Whole electrons as constraints: HPNS as the N–S bond stretches, (5e, 5o)

The model geometry is planar Cs, with these bond lengths in Å: N–S 1.55; P–N 1.60; P–H 1.44. Angles: S–N–P 157°, H–P–N 97°. Dihedral: S–N–P–H 180°. From there N–S is set to r = 1.55, 3.1, 3.9 and 5 Å, the pieces moving rigidly. At each point H is the Coulomb Hamiltonian of 5 electrons in the 5 active orbitals of a ²A′ CASSCF/cc-pVDZ solution, with 17 inner orbitals (13 a′, 4 a″) kept full. This finite model is defined by its integrals in double precision, and its lower bounds say nothing about the continuum.

The active orbitals are rotated to diagonalize their Löwdin population on one side of the bond, A (S), assigned to A if that exceeds ½, and made natural within each side. At 5 Å, A has orbitals 1 and 2 of these (Cs labels):
1 (a′): S 3p
2 (a′): S 3p
3 (a′): on N; N 2s 57%, N 2p 42%
4 (a′): N 2p
5 (a″): π*(P–N); N 2p 40%, P 3p 37%, non-valence 23%

E(r) is H's lowest doublet eigenvalue, in millihartree (mEh) from −793.249 hartree, and the stretching energy is E(5 Å) − E(1.55 Å). Do the density-matrix lower bounds share out fractions of an electron, and what does it buy to forbid that?

Energy bounds are rounded outwards (lower ones down, upper ones up). The gaps and percentages that follow come from the printed numbers, and are rounded up where marked ≤.

⟨H⟩ is linear in the one- and two-electron density matrices (the moments), so its minimum under conditions that every state obeys is a lower bound, here certified in interval arithmetic. The minimizing moments are called the optimum. With annihilators a, occupations n = a†a and their total N, ⟨B†B⟩ ≥ 0 for any linear combination B of monomials aa (D), a†a† (Q) or a†a (G). For aaa (T1) or a†aa (T2), the three-electron terms cancel in ⟨B†B + BB†⟩ ≥ 0. With S_z = S = 1/2, the sum rules are ⟨X(N↑ − 3)⟩ = ⟨X(N↓ − 2)⟩ = ⟨XS₊⟩ = 0 for X = 1 or a†a.

A count K, meaning a sum of occupations with integer coefficients, has integer eigenvalues, so ⟨(K − j)(K − j − 1)⟩ ≥ 0 for every whole j. This cut is linear in the moments. It says that if ⟨K⟩ has the fractional part f, then K's variance is at least f(1 − f), where G only asks for 0.

Full CI gives a numerically exact trial state Ψ, and a stretching energy of 64.966 mEh. Each lower bound below is followed by its gap to the trial energy, as a share of that. N_A counts the active electrons on A, and is listed by its mean and variance (rounded and uncertified).
r | E ≤ | N_A in Ψ | E ≥ by DQG | its N_A | E ≥ by DQG+T1+T2 | its N_A
1.55 Å | 0.373 | 2.295, 0.538 | −0.334 (1.1%) | 2.295, 0.534 | 0.372 (≤ 0.0016%) | 2.295, 0.538
3.1 Å | 65.693 | 2.005, 0.008 | 65.132 (0.86%) | 2.006, 0.008 | 65.692 (≤ 0.0016%) | 2.005, 0.008
3.9 Å | 64.869 | 2.000, 0.001 | 64.345 (0.81%) | 2.000, 0.001 | 64.868 (≤ 0.0016%) | 2.000, 0.001
5 Å | 65.339 | 2.000, 0.000 | 64.815 (0.81%) | 2.000, 0.000 | 65.338 (≤ 0.0016%) | 2.000, 0.000
At 5 Å neither optimum clearly breaks the cut for N_A, but other counts can still be too sharp.

At 5 Å, Ψ has the leading weights |11210⟩ 0.9949, |11012⟩ 0.0051 (digits are occupations), and the mean occupations 1.00, 1.00, 1.99, 1.00, 0.01. The DQG optimum has 1.00, 1.00, 1.99, 1.00, 0.01. A search over coefficients 0 and ±1 now adds, at first one at a time, cuts that are violated by over 0.001 (n with no arrow counts both spins). Each line describes the optimum under the cuts above it, only the first few are shown, and a sum marked ≈ was taken before rounding. From DQG, each line's cut is the best of up to six tried.

From DQG, where E ≥ 64.815:
K = n₃↓ + n₄↓ + n₅↑ − n₃↑ − n₅↓ has the mean 0.6627 and the variance 0.2190, below 0.6627×0.3373 = 0.2235 (in Ψ, 0.6667 and 0.2222). Imposing ⟨K(K − 1)⟩ ≥ 0 gains next to nothing.
K = n₂↑ + n₃↓ + n₅↑ − n₃↑ − n₅↓ has the mean 0.8314 and the variance 0.1379, below 0.8314×0.1686 = 0.1402 (in Ψ, 0.8333 and 0.1389). Imposing ⟨K(K − 1)⟩ ≥ 0 gains next to nothing.

At 3.1 Å, the orbitals are 1 [S 3p, a′], 2 [S 3p, a′], 3 [on N, a′], 4 [N 2p, a′] and 5 [π*(P–N), a″], with the first 2 on A. Ψ has the leading weights |11210⟩ 0.987, |21110⟩ 0.0051, |11012⟩ 0.0050, |21200⟩ 0.0013, and the mean occupations 1.01, 1.00, 1.98, 1.00, 0.01. The DQG optimum has 1.01, 1.00, 1.98, 1.00, 0.01.

From DQG, where E ≥ 65.132:
K = n₁↓ + n₂↓ + n₃↓ + n₄↓ + n₅↑ − n₁↑ − n₃↑ − n₄↑ − n₅↓ has the mean −0.1695 and the variance 0.1382, below 0.8305×0.1695 = 0.1408 (in Ψ, −0.1675 and 0.1394). Imposing ⟨K(K + 1)⟩ ≥ 0 gains next to nothing.
K = n₂ + n₅↑ has the mean 1.0061 and the variance 0.0047, below 0.0061×0.9939 = 0.0061 (in Ψ, 1.0052 and 0.0058). Imposing ⟨(K − 1)(K − 2)⟩ ≥ 0 gives E ≥ 65.138, with 1.1% of the gap closed so far.

The lower bounds after up to 24 such cuts each (at most 12 a round), with the share of each gap that the cut for N_A alone closes, and that all of them close (– if the search found none violated by over 0.001 at the start, or there was no gap):
r | DQG and cuts | N_A alone | all cuts | DQG+T1+T2 and cuts | N_A alone | all cuts
1.55 Å | −0.334 (1.1%) | – | – | 0.372 (≤ 0.0016%) | – | –
3.1 Å | 65.138 (0.85%) | – | 1.1% | 65.692 (≤ 0.0016%) | – | –
3.9 Å | 64.347 (0.80%) | – | 0.4% | 64.868 (≤ 0.0016%) | – | –
5 Å | 64.816 (0.81%) | – | 0.2% | 65.338 (≤ 0.0016%) | – | –

At 5 Å, DQG with cuts (2.7 s, the whole search included) is still looser than DQG+T1+T2 without (0.8 s). In this orbital space the stretching energy is at least 64.815 − 0.373 = 64.442 mEh by DQG, and at least 65.338 − 0.373 = 64.965 by DQG+T1+T2.